Which operators carry a lower bound: 6 electrons in 5 orbitals of dichlorocarbene with its C–Cl3 bond stretched to 2.55 Å

Dichlorocarbene (CCl₂, SMILES Cl[C]Cl, with its heavy atoms numbered from the left), with its C–Cl3 bond stretched from 1.67 to 2.55 Å. It lies in the xy plane. We keep 6 electrons in 5 localized RHF/def2-SVP orbitals, and freeze the other 34. Filled in the mean field: 1 = p(Cl3), 2 = pz(Cl3), 3 = σ(C–Cl3). Empty: 4 = σ*(C–Cl3), 5 = pz(C).

Let a_p and b_p remove an up and a down electron from orbital p, and E_pq = a_p†a_q + b_p†b_q. Then H = Σ h_pq E_pq + ½ Σ (pq|rs) (E_pq E_rs − δ_qr E_ps) is defined by these rounded integrals, with h_pq = h_qp and (pq|rs) = (qp|rs) = (rs|pq). Any others are set to zero. That can drop small repulsion integrals, apart from their mean field, which we add to h. With that and the rounding, this H is only a model of the active space. Energies are in millihartree.
h11 = −2601, h22 = −2592, h33 = −2421, h44 = −1730, h55 = −1365, h13 = −2, h14 = −5, h25 = 109, h34 = 471
(11|11) = 527, (11|22) = 465, (11|33) = 397, (11|44) = 285, (11|55) = 194, (22|22) = 520, (22|33) = 396, (22|44) = 286, (22|55) = 199, (33|33) = 440, (33|44) = 374, (33|55) = 300, (44|44) = 463, (44|55) = 444, (55|55) = 560
(12|12) = 29, (13|13) = 23, (14|14) = 9, (23|23) = 23, (24|24) = 9, (25|25) = 7, (34|34) = 122, (35|35) = 8, (45|45) = 22
(11|14) = 2, (11|25) = −29, (11|34) = −114, (22|14) = 2, (22|25) = −35, (22|34) = −112, (33|25) = −10, (33|34) = −48, (44|25) = 13, (44|34) = 77, (55|25) = 32, (55|34) = 129
(12|15) = −3, (13|14) = −14, (23|24) = −14, (23|45) = 4, (24|35) = 2, (25|34) = 24, (35|45) = 12

E₀ is the lowest energy of this finite-basis H for 6 electrons with total spin 0. ⟨H⟩ is linear in the moments γ_pq = ⟨E_pq⟩ and Γ(pq|rs) = ⟨E_pq E_rs⟩ − δ_qr γ_ps, the spin-free one- and two-electron reduced density matrices (RDMs). As H is real, we can take the state to be real, with γ_pq = γ_qp and Γ(pq|rs) = Γ(rs|pq) = Γ(qp|sr). Minimizing ⟨H⟩ over all values of the moments that meet a chosen set of necessary conditions is a semidefinite program, and gives a lower bound (the variational 2-RDM method, or bootstrap).

Our operators are the excitations E_pq, the triplet excitations M_pq = √6 b_p†a_q, the singlet pairs S_pq = b_q a_p + b_p a_q, the triplet pairs T_pq = √6 a_q a_p, the hole pairs S† and T†, and c_p = √2 a_p and c†. The square roots only clear fractions. Averaging a state over all directions of its spin leaves γ and Γ unchanged, so we always do so, for trial states too. Then γ and Γ determine the averages of our operators' products. Normal ordering gives
⟨E_pq†E_rs⟩ = δ_pr γ_qs + Γ(qp|rs)
⟨M_pq†M_rs⟩ = 3δ_pr γ_qs − Γ(qp|rs) − 2Γ(qs|rp)
⟨S_pq†S_rs⟩ = Γ(pr|qs) + Γ(ps|qr)
⟨T_pq†T_rs⟩ = Γ(pr|qs) − Γ(ps|qr)
For holes, add 2δ_pq w_rs + 2δ_rs w_pq − δ_ps w_rq − δ_rq w_ps to each Γ(pq|rs), where w = δ − γ.

The N-representability conditions that we impose are:
- Sum rules, two for the number of electrons and one for the total spin: R = Σ γ_pp − 6, R_pq = Σ_r Γ(pq|rr) − 5γ_pq and V_pq = Σ_r Γ(pr|rq) + γ_pq are zero.
- Box bounds: 0 ≤ γ_pp ≤ 2, 0 ≤ Γ(pp|qq) ≤ 4, and any other γ is within ±1 and Γ within ±2.
- ⟨A†A⟩ ≥ 0 for each single operator A above.
- The square O†O has ⟨O†O⟩ ≥ 0 for every real combination O of the operators in a chosen basis, so that their moment matrix ⟨A†B⟩ is positive semidefinite. It has a block for each type of operator, and the constant 1 counts as type E. Complete blocks give the P (S, T), Q (S†, T†) and G (E, M) conditions.

This H is small enough to diagonalize, so we do that first. To make a trial state, we take the main kets of the exact lowest state, and optimize and round their amplitudes. This trial state, which we don't normalize, gives an upper bound. In its kets, pq creates the singlet pair a_p†b_q† + a_q†b_p†, and pp creates a_p†b_p†.
ψ = 200|11 22 33⟩ − 45|11 22 44⟩ + 17|11 25 33⟩ + 15|11 22 34⟩ − 12|11 25 34⟩ + 6|11 25 44⟩ − 3|11 33 55⟩ − 2|11 33 44⟩ + |11 34 55⟩ − |14 22 33⟩
Its energy is U ≈ −8892.663, and its correlation energy, counted from its first ket, is 34. The orbitals hold 2.00, 1.97, 1.88, 0.12 and 0.03 electrons. By the gap we mean U minus the lower bound, and by a gain or loss a rise or fall of the lower bound. We also use E₀ to judge our progress and decide when to stop.

We start with all 111 operators in the basis. The bound is then −8892.861, and the gap is 0.198. Adding the T1 and T2 conditions as well, ⟨O†O + OO†⟩ ≥ 0 for every cubic O, would leave 0.140. The question is which of our operators the bound needs, if we let the gap grow to a limit of about 10. Choices are made before rounding, and ties or very near ties are broken arbitrarily. Gains, losses and computed bounds follow from the rounded gaps, so a very small gain or loss shows as zero. Moments, matrix entries, weights and other diagnostics are each rounded from unrounded values, so they can disagree in the last digits, or show as zero when small. Numbers are computed in floating point unless they are called proved. Proved bounds are rounded outwards, and the windows between them come from the printed numbers, as do percentages. By the minimizer we mean the optimal moments, taken near their analytic centre if they aren't unique.

Leaving aside the smallest blocks:
block | operators | gap without it | gap with no other block
E | 26 | 61.9 | 34.4
M | 25 | 0.200 | 481
S | 15 | 0.234 | 1334
S† | 15 | 1.315 | 1247
T | 10 | 0.198 | 3245
T† | 10 | 0.199 | 3234

The dual solution is a certificate: it writes ⟨H⟩ as the bound plus nonnegative terms, such as weighted squares. A term's slack is its value in ψ, so the slacks add up to the gap and show where the bound, or ψ, falls short. In a tight certificate, an operator's square can therefore have a large weight only if the operator nearly annihilates ψ. A certificate's split into squares isn't unique, so squares that we quote in different places can come from different splits.

These are some of the certificate's main squares:
weight | operator | slack
133 | E34 + 0.51 E55 − 0.41 E22 + 0.81 + … | 0.04
65 | S23† − 0.42 S24† − 0.04 S35† + 0.03 S45† + … | 0.01
56 | E35 − 0.33 E45 + 0.03 E32 + … | 0.02
54 | M34 − 0.6 M44 − 0.24 M55 − 0.21 M22 + … | 0.02
46 | M35 − 0.35 M45 + 0.04 M32 − 0.03 M24 + … | 0.02
46 | E25 + 0.17 E44 + 0.15 E55 + 0.14 + … | 0.01
23 | M24 + 0.35 M23 − 0.04 M54 − 0.03 M53 + … | 0.001
7.2 | M22 + 0.99 M55 + 0.99 M44 + 0.99 M33 + … | 0.003
Since S23† puts an electron into the nearly full pz(Cl3), it nearly annihilates ψ, and its square averages to only 0.0083 there.
Since E35 takes an electron from the nearly empty pz(C), it nearly annihilates ψ, and its square averages to only 0.0083 there.
The sum M22 + M55 is √6 times the spin-lowering operator of pz(Cl3) and pz(C) together, whose spins largely cancel: its square averages to 0 in ψ, against 0.084 for M55 alone.

Losses from leaving out sum rules instead: the R_pp → 0.000; the other R_pq → 0.000; the spin rules → 0.001; all but R → 0.010.

We first remove the whole of blocks T, T†, c and c†, which leaves a gap of 0.200. We then try removing each operator in turn, and drop the constant, E11, E12, E13, E15, E21, E23, E31, E32, E41, E42, E51, M11, M21, M51, S11, S12, S13, S14, S15, S22, S23, S24, S35, S45, S12†, S13†, S14†, S15†, S23†, S24†, S35†, S45† and S55†, which add little. That leaves a gap of 0.233. From here we remove one operator at a time. Removing an operator is like adding an infinite ε to its diagonal entry in the moment matrix. As ε grows, the bound falls at the rate Z, the operator's diagonal entry in the certificate's Gram matrix. But Z shrinks as other operators take over, at first over the range r = −Z/(dZ/dε). So Zr is a rough guide to the loss. It is usually too low, and far too low if the others can't take over fully. One extra solve gives Z and r for every operator, from the interior-point solver's Hessian on the central path at a barrier weight of gap/200. The first time, we try every removal by solving again. After that we try the four with the least Zr, five at random, and those that lost least when last tried. We take the one that loses least, and the tables show it with a random sample of the others that we tried.

Next we remove these, with the gap after each: M44 → 0.247; M54 → 0.263.

With 45 operators left, the gap is 0.263. We try 15 removals, and show 8.
operator | Z | r | Zr | loss
M15 | 80 | 0.0030 | 0.24 | 0.927
M24 | 59 | 0.053 | 3.1 | 1.537
M32 | 0.29 | 0.35 | 0.10 | 0.210
M55 | 4.4 | 0.023 | 0.10 | 0.515
S25 | 0.42 | 0.036 | 0.015 | 0.028
S33 | 0.16 | 0.26 | 0.042 | 0.225
S44 | 5.0 | 0.0085 | 0.043 | 1.117
S25† | 0.37 | 0.10 | 0.037 | 12.03
We remove S25, which takes a singlet pair from pz(Cl3) and pz(C).
The new minimizer has Γ(35|45) = −0.004 (0.000 in ψ; coefficient 24 in ⟨H⟩, counting every term with this moment) and Γ(25|55) = −0.0048 (−0.0034 in ψ; coefficient 64 in ⟨H⟩). For A = S55, B = S25 and C = S34,
⟨A†A⟩ = 2Γ(55|55) = 0.00224
⟨A†B⟩ = 2Γ(25|55) = −0.0097, ⟨B†B⟩ = Γ(22|55) + Γ(25|52) = 0.060
⟨A†C⟩ = 2Γ(35|45) = −0.0070, ⟨B†C⟩ = Γ(23|54) + Γ(24|53) = −0.005, ⟨C†C⟩ = Γ(33|44) + Γ(34|43) = 0.049
So O = A + 0.2B + 0.16C has ⟨O†O⟩ = −0.00055, against 0.0016 in ψ.

With 44 operators left, the gap is 0.291. We try 12 removals, and show 6.
operator | Z | r | Zr | loss
E54 | 1.3 | 0.11 | 0.14 | 0.295
M23 | 11 | 0.032 | 0.35 | 0.581
M41 | 0.0060 | 12 | 0.072 | 0.108
M43 | 1.4 | 2.5 | 3.5 | 2.554
S55 | 7.1 | 0.0085 | 0.060 | 2.448
S25† | 0.39 | 0.089 | 0.035 | 12.03
We remove M41, which moves an electron from p(Cl3) to σ*(C–Cl3) and flips its spin.
The new minimizer has Γ(14|34) = 0.031 (0.000 in ψ; coefficient 0 in ⟨H⟩) and Γ(14|43) = −0.016 (−0.001 in ψ; coefficient 0 in ⟨H⟩). For A = M14, B = M34, C = M43 and D = M41,
⟨A†A⟩ = 3γ44 − 2Γ(11|44) − Γ(14|41) = 0.0111
⟨A†B⟩ = −2Γ(13|44) − Γ(14|43) = −0.0047, ⟨B†B⟩ = 3γ44 − 2Γ(33|44) − Γ(34|43) = 0.284
⟨A†C⟩ = −3Γ(14|34) = −0.092, ⟨B†C⟩ = −3Γ(34|34) = 1.200, ⟨C†C⟩ = 3γ33 − 2Γ(33|44) − Γ(34|43) = 5.56
⟨A†D⟩ = −3Γ(14|14) = 0.170, ⟨B†D⟩ = −3Γ(14|34) = −0.09, ⟨C†D⟩ = 3γ13 − 2Γ(13|44) − Γ(14|43) = 0.01, ⟨D†D⟩ = 3γ11 − 2Γ(11|44) − Γ(14|41) = 5.63
So O = A − 0.6B + 0.15C − 0.04D has ⟨O†O⟩ = −0.0086, against 0.021 in ψ.

With 43 operators left, the gap is 0.399. We try 13 removals, and show 6.
operator | Z | r | Zr | loss
E53 | 0.064 | 1.1 | 0.070 | 0.134
M14 | 54 | 0.093 | 5.0 | 69.9
M31 | 0.15 | 1.5 | 0.23 | 0.414
M42 | 0.066 | 2.3 | 0.15 | 0.380
M52 | 0.0057 | 11 | 0.063 | 0.145
S33 | 0.19 | 0.36 | 0.068 | 0.260
We remove E53, which moves an electron from σ(C–Cl3) to pz(C).
The new minimizer has Γ(24|42) = −0.117 (−0.111 in ψ; coefficient 9 in ⟨H⟩). For A = E24, B = E54 and C = E53,
⟨A†A⟩ = γ44 + Γ(24|42) = 0.0053
⟨A†B⟩ = Γ(24|45) = 0.024, ⟨B†B⟩ = γ44 + Γ(45|54) = 0.12
⟨A†C⟩ = Γ(24|35) = 0.112, ⟨B†C⟩ = γ34 + Γ(35|54) = 0.08, ⟨C†C⟩ = γ33 + Γ(35|53) = 1.85
So O = A − 0.2B − 0.05C has ⟨O†O⟩ = −0.0045, against 0.00050 in ψ.

With 42 operators left, the gap is 0.533. We try 10 removals, and show 8.
operator | Z | r | Zr | loss
E25 | 44 | 0.52 | 23 | 14.24
M14 | 53 | 0.089 | 4.7 | 69.8
M32 | 0.26 | 0.34 | 0.088 | 0.182
M45 | 7.0 | 0.035 | 0.25 | 0.415
M52 | 0.0077 | 6.6 | 0.051 | 0.148
S33 | 0.19 | 0.38 | 0.072 | 0.300
S34 | 4.5 | 0.018 | 0.081 | 0.472
S25† | 0.40 | 0.067 | 0.027 | 12.03
We remove M52, which moves an electron from pz(Cl3) to pz(C) and flips its spin. That makes E52 matter more: its loss rises from 2.097 to 15.93.
The new minimizer has Γ(25|25) = −0.10 (−0.03 in ψ; coefficient 7 in ⟨H⟩) and Γ(22|55) = 0.038 (0.028 in ψ). For A = M25 and B = M52,
⟨A†A⟩ = 3γ55 − 2Γ(22|55) − Γ(25|52) = 0.002
⟨A†B⟩ = −3Γ(25|25) = 0.29, ⟨B†B⟩ = 3γ22 − 2Γ(22|55) − Γ(25|52) = 5.79
So O = A − 0.05B has ⟨O†O⟩ = −0.013, against 0.0083 in ψ.

With 41 operators left, the gap is 0.681. We try 12 removals, and show 6.
operator | Z | r | Zr | loss
E14 | 15 | 0.019 | 0.29 | 8.48
E25 | 43 | 0.55 | 24 | 30.1
M32 | 0.17 | 0.38 | 0.065 | 0.129
M55 | 4.7 | 0.041 | 0.19 | 0.811
S33 | 0.19 | 0.49 | 0.093 | 0.310
S33† | 7.3 | 0.062 | 0.45 | 2.74
We remove M32, which moves an electron from pz(Cl3) to σ(C–Cl3) and flips its spin. That makes E33 matter more: its loss rises from 0.520 to 0.883.
The new minimizer has Γ(33|55) = 0.059 (0.041 in ψ). For A = M35, B = M32 and C = M42,
⟨A†A⟩ = 3γ55 − 2Γ(33|55) − Γ(35|53) = 0.0273
⟨A†B⟩ = 3γ25 − Γ(23|35) − 2Γ(25|33) = −0.083, ⟨B†B⟩ = 3γ22 − 2Γ(22|33) − Γ(23|32) = 0.34
⟨A†C⟩ = −Γ(24|35) − 2Γ(25|34) = 0.323, ⟨B†C⟩ = −2Γ(22|34) − Γ(23|42) = −0.25, ⟨C†C⟩ = 3γ22 − 2Γ(22|44) − Γ(24|42) = 5.55
So O = A + 0.2B − 0.05C has ⟨O†O⟩ = −0.0057, against 0.00092 in ψ.

With 40 operators left, the gap is 0.810. We try 14 removals, and show 7.
operator | Z | r | Zr | loss
E45 | 10 | 0.039 | 0.39 | 0.609
M53 | 0.051 | 2.9 | 0.15 | 0.401
S33 | 0.23 | 0.37 | 0.085 | 0.291
S34 | 5.6 | 0.017 | 0.10 | 0.490
S44 | 7.3 | 0.013 | 0.095 | 1.450
S55 | 6.0 | 0.013 | 0.078 | 2.89
S25† | 0.54 | 0.063 | 0.034 | 12.03
We remove S33, which takes a singlet pair from σ(C–Cl3).
The new minimizer has Γ(45|45) = −0.013 (0.000 in ψ; coefficient 22 in ⟨H⟩), Γ(35|35) = −0.041 (0.00 in ψ; coefficient 8 in ⟨H⟩), Γ(33|33) = 1.85, Γ(34|34) = −0.397, Γ(44|44) = 0.101 and Γ(55|55) = 0.004. For O = S55 + 0.7 S44 + 0.2 S33,
⟨O†O⟩ = 2Γ(55|55) + 0.98Γ(44|44) + 0.08Γ(33|33) + 2.8Γ(45|45) + 0.8Γ(35|35) + 0.56Γ(34|34) = 0.008 + 0.099 + 0.148 − 0.036 − 0.033 − 0.222 = −0.036, against 0.019 in ψ.

With 39 operators left, the gap is 1.101. We try 11 removals, and show 8.
operator | Z | r | Zr | loss
E54 | 1.7 | 0.15 | 0.26 | 0.374
E55 | 67 | 0.094 | 6.3 | 309
M12 | 1.6 | 0.16 | 0.26 | 0.991
M31 | 0.12 | 1.2 | 0.14 | 2.27
M42 | 0.053 | 3.2 | 0.17 | 0.420
M45 | 8.5 | 0.074 | 0.63 | 0.957
M53 | 0.077 | 4.5 | 0.35 | 16.08
S25† | 0.65 | 0.065 | 0.042 | 12.06
We remove E54, which moves an electron from σ*(C–Cl3) to pz(C). That makes E22 matter more: its loss rises from 3.97 to 28.43.
The new minimizer has Γ(24|45) = 0.059 (0.02 in ψ; coefficient 0 in ⟨H⟩), Γ(24|42) = −0.126 (−0.111 in ψ; coefficient 9 in ⟨H⟩), γ44 = 0.126 and Γ(45|54) = 0.00. For O = E24 − 0.4 E54,
⟨O†O⟩ = [γ44 + Γ(24|42)] + 0.16[γ44 + Γ(45|54)] − 0.8Γ(24|45) = 0.000 + 0.020 − 0.047 = −0.027, against 0.0094 in ψ.

With 38 operators left, the gap is 1.475. We try 13 removals, and show 7.
operator | Z | r | Zr | loss
E24 | 8.7 | 0.0018 | 0.016 | 0.065
E33 | 4.8 | 0.39 | 1.9 | 17.85
E44 | 37 | 0.46 | 17 | 121.3
M12 | 0.39 | 0.090 | 0.035 | 4.47
M23 | 4.3 | 0.067 | 0.29 | 0.602
M42 | 0.054 | 3.6 | 0.19 | 0.444
S34 | 3.4 | 0.19 | 0.65 | 9.63
We remove E24, which moves an electron from σ*(C–Cl3) to pz(Cl3).
The new minimizer has Γ(24|53) = 0.069 (0.00 in ψ; coefficient 4 in ⟨H⟩), γ44 = 0.13, γ55 = 0.05, Γ(24|42) = −0.13 and Γ(35|53) = −0.05. For O = E24 − 0.9 E35,
⟨O†O⟩ = [γ44 + Γ(24|42)] + 0.81[γ55 + Γ(35|53)] − 1.8Γ(24|53) = 0.000 + 0.000 − 0.124 = −0.124, against 0.017 in ψ.

With 37 operators left, the gap is 1.540. We try 11 removals, and show 6.
operator | Z | r | Zr | loss
E45 | 6.3 | 0.054 | 0.34 | 0.631
M12 | 0.39 | 0.089 | 0.035 | 4.47
M15 | 59 | 0.0013 | 0.077 | 4.47
M23 | 4.1 | 0.065 | 0.27 | 0.544
M25 | 59 | 0.043 | 2.5 | 19.42
M42 | 0.053 | 3.5 | 0.19 | 0.437
We remove M42, which moves an electron from pz(Cl3) to σ*(C–Cl3) and flips its spin.
The new minimizer has Γ(24|53) = 0.08 (0.00 in ψ; coefficient 4 in ⟨H⟩) and Γ(33|55) = 0.09 (0.04 in ψ). For A = M35, B = M24, C = M23 and D = M42,
⟨A†A⟩ = 3γ55 − 2Γ(33|55) − Γ(35|53) = 0.029
⟨A†B⟩ = −2Γ(23|54) − Γ(24|53) = 0.021, ⟨B†B⟩ = 3γ44 − 2Γ(22|44) − Γ(24|42) = 0.030
⟨A†C⟩ = −3Γ(23|53) = −0.056, ⟨B†C⟩ = 3γ34 − 2Γ(22|34) − Γ(23|42) = −0.051, ⟨C†C⟩ = 3γ33 − 2Γ(22|33) − Γ(23|32) = 0.114
⟨A†D⟩ = −Γ(24|35) − 2Γ(25|34) = 0.35, ⟨B†D⟩ = −3Γ(24|24) = 0.28, ⟨C†D⟩ = −3Γ(23|24) = −0.03, ⟨D†D⟩ = 3γ22 − 2Γ(22|44) − Γ(24|42) = 5.52
So O = A + 0.7B + 0.6C − 0.1D has ⟨O†O⟩ = −0.046, against 0.019 in ψ.

With 36 operators left, the gap is 1.977. We try 11 removals, and show 5.
operator | Z | r | Zr | loss
E45 | 6.6 | 0.056 | 0.37 | 0.652
M14 | 54 | 0.23 | 12 | 100.3
M23 | 3.2 | 0.065 | 0.21 | 0.463
M53 | 0.12 | 4.3 | 0.52 | 16.40
S25† | 0.38 | 0.15 | 0.057 | 12.04
We remove M23, which moves an electron from σ(C–Cl3) to pz(Cl3) and flips its spin. That makes E22 matter more: its loss rises from 29.6 to 134.1.
The new minimizer has Γ(33|55) = 0.10 (0.04 in ψ) and Γ(24|53) = 0.06 (0.00 in ψ; coefficient 4 in ⟨H⟩). For A = M35, B = M23 and C = M45,
⟨A†A⟩ = 3γ55 − 2Γ(33|55) − Γ(35|53) = 0.038
⟨A†B⟩ = −3Γ(23|53) = 0.055, ⟨B†B⟩ = 3γ33 − 2Γ(22|33) − Γ(23|32) = 0.14
⟨A†C⟩ = −2Γ(34|55) − Γ(35|54) = 0.076, ⟨B†C⟩ = −Γ(23|54) − 2Γ(24|53) = −0.09, ⟨C†C⟩ = 3γ55 − 2Γ(44|55) − Γ(45|54) = 0.16
So O = A − 0.6B − 0.6C has ⟨O†O⟩ = −0.076, against 0.023 in ψ.

With 35 operators left, the gap is 2.440. We try 11 removals, and show 8.
operator | Z | r | Zr | loss
E35 | 40 | 0.072 | 2.9 | 0.57
E45 | 4.6 | 0.073 | 0.34 | 0.57
M12 | 0.38 | 0.091 | 0.035 | 12.48
M24 | 28 | 0.11 | 3.1 | 9.25
M31 | 0.11 | 0.95 | 0.10 | 2.14
M55 | 11 | 0.13 | 1.4 | 14.39
S44 | 2.4 | 0.35 | 0.84 | 44.0
S25† | 0.75 | 0.16 | 0.12 | 11.93
We remove E35, which moves an electron from pz(C) to σ(C–Cl3).
The new minimizer has Γ(35|53) = −0.067 (−0.02 in ψ; coefficient 8 in ⟨H⟩), Γ(35|54) = 0.042 (0.013 in ψ; coefficient 24 in ⟨H⟩), γ55 = 0.067 and Γ(45|54) = 0.00. For O = E35 − 0.5 E45,
⟨O†O⟩ = [γ55 + Γ(35|53)] + 0.25[γ55 + Γ(45|54)] − Γ(35|54) = 0.000 + 0.017 − 0.042 = −0.025, against 0.0006 in ψ.

Next we remove E45, which leaves a gap of 3.01.

With 33 operators left, the gap is 3.01. We try 11 removals, and show 8.
operator | Z | r | Zr | loss
E52 | 0.92 | 7.5 | 6.9 | 20.96
M12 | 0.36 | 0.14 | 0.050 | 12.47
M22 | 14 | 0.16 | 2.2 | 74.7
M25 | 40 | 0.056 | 2.2 | 19.86
M31 | 0.12 | 0.93 | 0.11 | 2.15
M33 | 14 | 0.30 | 4.2 | 4.87
M45 | 10 | 0.26 | 2.6 | 4.94
S25† | 0.80 | 0.18 | 0.14 | 11.92
We remove M31, which moves an electron from p(Cl3) to σ(C–Cl3) and flips its spin.
The new minimizer has γ13 = 0.50 (0.00 in ψ; coefficient −4 in ⟨H⟩), γ11 = 1.98, γ33 = 1.87, Γ(11|33) = 3.70, Γ(13|31) = −1.85, Γ(13|33) = −0.02 and Γ(33|33) = 1.84. For O = M33 − 0.9 M31,
⟨O†O⟩ = [3γ33 − 3Γ(33|33)] + 0.81[3γ11 − 2Γ(11|33) − Γ(13|31)] − 1.8[3γ13 − 3Γ(13|33)] = 0.09 + 0.32 − 2.81 = −2.40, against 0.36 in ψ.

With 32 operators left, the gap is 5.16. We try 12 removals, and show 6.
operator | Z | r | Zr | loss
E14 | 19 | 0.021 | 0.40 | 13.90
E22 | 16 | 1.5 | 24 | 136.1
E55 | 94 | 0.40 | 38 | 419
M33 | 13 | 0.33 | 4.3 | 3.77
M45 | 9.3 | 0.31 | 2.9 | 4.75
S25† | 0.79 | 0.19 | 0.15 | 11.93
We remove M33, which flips the spin in σ(C–Cl3).
The new minimizer has Γ(13|34) = 1.13 (0.01 in ψ; coefficient 0 in ⟨H⟩), γ33 = 1.85, γ44 = 0.16, Γ(11|44) = 0.30, Γ(14|33) = −0.19, Γ(14|41) = −0.14 and Γ(33|33) = 1.80. For O = M14 + M33,
⟨O†O⟩ = [3γ44 − 2Γ(11|44) − Γ(14|41)] + [3γ33 − 3Γ(33|33)] − 2[2Γ(13|34) + Γ(14|33)] = 0.02 + 0.15 − 4.14 = −3.97, against 0.07 in ψ.

Every removal that we try now would take the gap past our limit, so we stop. A check of all the removals shows that the cheapest, of M43, would raise it to 14.00. We end with these 31 operators, for which the bound is −8901.59 and the gap is 8.93:
Block E: E14, E22, E25, E33, E34, E43, E44, E52, E55
Block M: M12, M13, M14, M15, M22, M24, M25, M34, M35, M43, M45, M53, M55
Block S: S34, S44, S55
Block S†: S11†, S22†, S25†, S33†, S34†, S44†

Losses don't add. Two operators that can stand in for each other lose more together than the sum, and two that need each other lose less. We try a random 40 of the 286 pairs that share an orbital or a block. These are the three that lose most relative to the sum, the two that lose least, and three more at random:
A | B | without A | without B | without both
E33 | S34† | 47.7 | 114.7 | 203.4
E34 | E43 | 201.4 | 78.1 | 812
E43 | E44 | 78.1 | 169.4 | 297
E52 | S25† | 20.89 | 11.96 | 32.9
E55 | M35 | 465 | 31.2 | 628
M14 | S34† | 146.7 | 114.7 | 291
M35 | M53 | 31.2 | 17.00 | 33.7
S11† | S34† | 189.7 | 114.7 | 248.5

For a proof in whole numbers, we take the conditions that we chose, and leave out operators or split blocks wherever that loses little. We then search for whole numbers near their sum-of-squares certificate for 40⟨H⟩, by lattice reduction and simulated annealing, having found nothing good enough for 2⟨H⟩, 4⟨H⟩, 10⟨H⟩ or 20⟨H⟩. Each Gram matrix Z below is given by its lower triangle. It is positive semidefinite, since in Gaussian elimination every pivot is positive, and so Σ Z_AB ⟨A†B⟩ ≥ 0.

E34: 5676
E55: 4895 4230
E44: 3290 2808 2386
E14: 18 17 −79 1410
E25: 764 618 1168 0 1228
E22: −1268 −1078 −1038 49 −637 480
E43: 1556 1335 1018 126 399 −422 470
E33: 860 731 706 17 439 −327 292 225
E52: 368 313 272 0 140 −119 116 81 32
Pivots: 5676, 8.5, 378, 1391, 12, 1.2, 0.50, 0.17, 0.44

M15: 3105
M35: 12 1505
M24: 0 −80 1211
M45: 32 −800 −4 431
M12: 120 0 0 0 20
M53: 0 −53 −102 32 0 11
Pivots: 3105, 1505, 1207, 3.5, 15, 0.01

M25: 1887
M14: 0 1628
M22: −140 16 870
M13: 0 1180 −6 863
M34: −80 6 740 0 820
M55: −423 0 691 −12 588 605
M43: 11 42 −150 32 −166 −118 35
Pivots: 1887, 1628, 859, 7.4, 174, 3.5, 0.10

S34: 404
S55: 288 353
S44: 331 220 276
Pivots: 404, 148, 3.1

S33†: 992
S22†: 230 853
S11†: 230 290 772
S34†: −746 −280 −280 605
S44†: 193 90 90 −155 42
S25†: 0 −72 −60 0 −6 20
Pivots: 992, 800, 649, 21, 0.32, 1.6

Single squares, with |O|² = O†O: 729|E35|² + 447|E24|² + 1901|S13†|² + 492|T13†|² + 1738|T12†|²
Sum rules: −54485 R + 7810 R11 + 24 R13 + 94 R14 + 9092 R22 − 1840 R25 + 7403 R33 − 4400 R34 + 6846 R44 + 6160 R55 + 1186 V11 − 24 V13 + 64 V14 + 1732 V22 − 812 V33 + 1240 V34 − 608 V44 + 1919 V55
Subtract the averages of all these from 40⟨H⟩. For example, these coefficients of 40⟨H⟩ split as follows:
γ34: 37680 = 3756 (E) + 7080 (M) + 3604 (S†) + 23240 (sum rules)
Γ(12|21): 1160 = −1738 (single squares) − 20 (M) + 2918 (sum rules)
Γ(13|31): 920 = 1409 (single squares) − 863 (M) + 374 (sum rules)
Γ(23|32): 920 = 920 (sum rules)
Γ(34|34): 4880 = 3112 (E) + 996 (M) + 772 (S†)
The remainder is −355978 − 12γ11 − 16γ13 + 6γ14 − 3γ22 + 2Γ(11|14) − 36Γ(13|22) − Γ(22|33) + 7Γ(33|55) + 2Γ(35|35), which by the box bounds is at least −356114.
So E₀ ≥ −356114/40. The computed bound was −8901.59, so this shorter proof gives up 1.26.

With the trial state, we have proved −8902.85 ≤ E₀ ≤ −8892.66, a window of 10.19, or 30% of ψ's correlation energy. Our earlier diagonalization gave E₀ ≈ −8892.80, so the lower bound is off by 10.05 and the upper by 0.14.